Critical couplings of the Woods–Saxon well of radius 8, from Birman–Schwinger traces

In the continuum in three dimensions, H = −∇² − g v(r) (ħ = 1, mass ½), with v(r) = 1/(1 + e^(r − 8)). Bound states with ℓ = 0 appear at couplings g₁ < g₂ < …. Bound the first two from the sums Tₙ = Σⱼ gⱼ⁻ⁿ, then repeat for ℓ = 1 and for ℓ = 2.

Bounds are rounded outwards (lower ones down, upper ones up). Percentages come from the printed numbers.

At zero energy the radial function is f, with f″ + 2f′/r = −g v f and f(0) = 1. It decays when the Jost function D(g) = f(∞) vanishes. Expanding f = Σ(−g)ⁿfₙ gives f₀ = 1 and fₙ₊₁(r) = ∫₀^r s v(s) [1 − s/r] fₙ(s) ds, and these nested integrals were enclosed with piecewise Taylor polynomials in 0.5 s. With D = Σ(−g)ⁿdₙ:

d₁ = ∫ r v dr ≈ 33.64460
d₂ ≈ 209.1947, d₃ ≈ 542.9458, d₄ ≈ 773.8526, d₅ ≈ 697.6298

Decimals are shown rounded, and later steps use unrounded values. D is the determinant Π(1 − g/gⱼ) of a positive kernel, so T₁ = d₁, T₂ = d₁T₁ − 2d₂, and so on by Newton's identities:

T₂ ≈ 1131.959017 − 418.389374 ≈ 713.56964
T₃ ≈ 24007.764 − 7038.2713 + 1628.8375 ≈ 18598.330
T₄ ≈ 625733.363 − 149274.978 + 18267.195 − 3095.410 ≈ 491630.17
T₅ ≈ 1.3014910×10⁷

Positivity means Tₙ^(−1/n) < g₁ < Tₙ₋₁/Tₙ. By Bonferroni's inequalities, the first zero of D cut off at order n is a lower bound for odd n and an upper one for even n. A validated node count gives 0.0377671333 < g₁ < 0.0377671334, and brackets give each printed bound's relative error, from the middle of that interval.

n | Tₙ^(−1/n) | Tₙ₋₁/Tₙ | zero at order n
1 | 0.0297 (21%) | none | 0.0297 (21%)
2 | 0.03743 (0.89%) | 0.0472 (25%) | 0.0394 (4.3%)
3 | 0.037743 (0.064%) | 0.03837 (1.6%) | 0.037691 (0.20%)
4 | 0.0377650 (0.0056%) | 0.037830 (0.17%) | 0.0377698 (0.0071%)
5 | 0.03776693 (0.00054%) | 0.0377744 (0.019%) | 0.037767071 (0.00017%)

Four traces also define a 2×2 Ritz problem, (T₁ − gT₂)(T₃ − gT₄) = (T₂ − gT₃)², or g² − 0.6652795g + 0.02371604 = 0. Its roots G₁ ≈ 0.0377954 and G₂ ≈ 0.62748 give g₁ ≤ 0.037796, 2.2 times closer than T₃/T₄, and g₂ ≤ 0.628. Taking G₂⁻⁴ ≈ 6.45 out of T₄ raises that trace's bound from 0.03776507 to g₁ ≥ 0.03776520, which removes 6.3% of its error. Taking G₁⁻² ≈ 700.04 out of T₂ gives g₂ ≥ 0.271, which is 13% below the node count's g₂ ≈ 0.31265.

For ℓ = 1, the kernel is [1 − (s/r)³]/3:
d₁ = ∫ r v dr/3 ≈ 11.21487
d₂ ≈ 40.88166, d₃ ≈ 74.03613, d₄ ≈ 80.32659
T₂ ≈ 125.77322 − 81.76332 ≈ 44.00990
T₃ ≈ 493.56514 − 458.48237 + 222.10839 ≈ 257.1912
T₄ ≈ 2884.3645 − 1799.1979 + 830.3053 − 321.3064 ≈ 1594.166
Then g² − 1.635037g + 0.2361782 = 0, so 0.15826 ≤ g₁ ≤ 0.1602 and, from T₂, 0.446 ≤ g₂ ≤ 1.475.

For ℓ = 2, the kernel is [1 − (s/r)⁵]/5:
d₁ = ∫ r v dr/5 ≈ 6.728920
d₂ ≈ 17.26059, d₃ ≈ 23.88697, d₄ ≈ 20.83629
T₂ ≈ 45.27836 − 34.52117 ≈ 10.75719
T₃ ≈ 72.38426 − 116.1451 + 71.66091 ≈ 27.90007
T₄ ≈ 187.737299 − 185.675374 + 160.733501 − 83.345144 ≈ 79.45028
Then g² − 3.075338g + 0.9445521 = 0, so 0.3349 ≤ g₁ ≤ 0.3461 and, from T₂, 0.644 ≤ g₂ ≤ 2.73.

In these two cases node counts give g₁ ≈ 0.15850 and 0.33684, and g₂ ≈ 0.57191 and 0.88718, so g₂/g₁ goes from 8.28 to 3.61 and 2.63. Bargmann's 1/T₁ now falls short of g₁ by 44% and 56%, and T₂^(−1/2) by 4.9% and 9.5%. These intervals don't order the second ℓ = 0 level and the first ℓ = 2 level, which the node count puts at g ≈ 0.31265 and 0.33684.